Bounds on Be₃¹⁰⁺ (isosceles triangle with apex angle 120°, R = 1.25 bohr) carried over from other molecules

Two electrons move in the continuum around fixed nuclei: Be(1) and Be(3) are each a distance R from Be(2), at an angle of 120°, where R = 1.25. In atomic units Ĥ = h₁ + h₂ + 1/r₁₂, with h = −∇²/2 − 4/r_Be(1) − 4/r_Be(2) − 4/r_Be(3). Energies omit the nuclear repulsion, 2·16/1.25 + 16/2.165 ≈ 32.990. The point group is C2v, with Be(1) at (0, 1.08, −0.21), Be(2) at (0, 0, 0.42) and Be(3) at (0, −1.08, −0.21). How well do certified results for other charges and sizes bound the energy E of its lowest singlet and triplet, with no new integral?

Bounds are rounded outwards (lower ones down, upper ones up), with L/κ and its weighted sum rounded down and the cost of missing charge up. Percentages come from the printed numbers.

Let another molecule have the certified lower bound L, and fit on some of these centres when enlarged κ times. Scaling gives κT − ΣZ/r + 1/r₁₂ ≥ L/κ with its charges Z, where T is the kinetic energy. Averaging over equivalent placings shares those charges out. From a library of solved molecules of comparable charge and size, a linear program picks some, with weights w that use no more repulsion than Ĥ has (Σw ≤ 1), and leave a share t = 1 − Σwκ ≥ 0 of T. If charges totalling z are missing once w is rounded down, they and tT are bounded like a hydrogenic atom, which costs z²/t for singlets and 5z²/(8t) for triplets. Then E is at least Σ wL/κ less that cost. Each row names a molecule, its charges and the centres that it is put on, and κ is the first two centres' distance here over that in the molecule (rounded up if irrational).

singlets of diatomics | L | κ | Z at Be(1) | Z at Be(2) | L/κ | w
Ne₂¹⁸⁺ (10, 10) on Be(1), Be(3) | −115.216 | 2.165064/1.25 ≈ 1.73206 | 10 | 0 | −66.520 | 0.2
C₂¹⁰⁺ (6, 6) on Be(1), Be(2) | −44.857 | 1.25/1.25 = 1 | 3 | 6 | −44.857 | 0.457
O₂¹⁴⁺ (8, 8) on Be(1), Be(2) | −79.077 | 1.25/1 = 1.25 | 4 | 8 | −63.262 | 0.156
weighted sum |  | 0.998412 | 3.995 | 3.99 | −43.6726 | 0.813

With z = 2·0.005 + 0.01 and t = 0.001588, E ≥ −43.6726 − 0.2519 = −43.9245.

singlets of up to three centres | L | κ | Z at Be(1) | Z at Be(2) | L/κ | w
Li₃⁷⁺ (3, 3, 3) on Be(1), Be(2), Be(3) | −16.065 | 1.25/1.5 = 5/6 | 3 | 3 | −19.278 | 0.6
B₃¹³⁺ (5, 5, 5) on Be(1), Be(2), Be(3) | −43.253 | 1.25/1 = 1.25 | 5 | 5 | −34.603 | 0.2
C₃¹⁶⁺ (6, 6, 6) on Be(1), Be(2), Be(3) | −57.372 | 1.25/1 = 1.25 | 6 | 6 | −45.898 | 0.2
weighted sum |  | 1 | 4 | 4 | −27.6670 | 1

No charge is missing, so E ≥ −27.6670. From above, the library's best singlet trial function for this shape, that of B₃¹³⁺ (5, 5, 5) on Be(1), Be(2), Be(3), with κ = 1.25, has T ≤ 20.680, 1/r₁₂ ≤ 1.791 and Σ1/r ≥ 3.025 at Be(1)/Be(3) and 7.093 at Be(2), so E ≤ 20.680/1.25² + (1.791 − 8·3.025 − 4·7.093)/1.25 ≤ −27.389.

triplets of diatomics | L | κ | Z at Be(1) | Z at Be(2) | L/κ | w
Ne₂¹⁸⁺ (10, 10) on Be(1), Be(3) | −115.216 | 2.165064/1.25 ≈ 1.73206 | 10 | 0 | −66.520 | 0.208
BeLi⁵⁺ (4, 3) on Be(2), Be(1) | −14.909 | 1.25/2.5 = 0.5 | 1.5 | 4 | −29.818 | 0.163
C₂¹⁰⁺ (6, 6) on Be(1), Be(2) | −44.837 | 1.25/1.25 = 1 | 3 | 6 | −44.837 | 0.557
weighted sum |  | 0.99876848 | 3.9955 | 3.994 | −43.6708 | 0.928

With z = 2·0.0045 + 0.006 and t = 0.00123152, E ≥ −43.6708 − 0.1142 = −43.7850.

triplets of up to three centres | L | κ | Z at Be(1) | Z at Be(2) | L/κ | w
B₃¹³⁺ (5, 5, 5) on Be(1), Be(2), Be(3) | −42.277 | 1.25/1 = 1.25 | 5 | 5 | −33.822 | 0.8
weighted sum |  | 1 | 4 | 4 | −27.0576 | 0.8

No charge is missing, so E ≥ −27.0576. From above, the library's best triplet trial function for this shape, that of B₃¹³⁺ (5, 5, 5) on Be(1), Be(2), Be(3), with κ = 1.25, has T ≤ 23.753, 1/r₁₂ ≤ 0.967 and Σ1/r ≥ 4.006 at Be(1)/Be(3) and 5.385 at Be(2), so E ≤ 23.753/1.25² + (0.967 − 8·4.006 − 4·5.385)/1.25 ≤ −26.894.

Solving this system directly shows the losses. In brackets is each bound's distance from the direct upper bound, relative to the ionization energy (the ion's ground energy, from a separate trial function, less this level's upper bound: −14.564 + 27.411 = 12.847 for ¹A₁, −14.564 + 26.902 = 12.338 for ³B₂):

spin | direct enclosure | direct, without electron repulsion | carried lower bounds | carried upper bound
singlet | [−27.411749, −27.411250] | −29.140 (13%) | −43.9245 (129%), −27.6670 (2.0%) | −27.389 (0.17%)
triplet | [−26.902917, −26.902729] | −27.699 (6.5%) | −43.7850 (137%), −27.0576 (1.3%) | −26.894 (0.071%)

The carried bounds alone put the triplet at least 0.3314 above the singlet.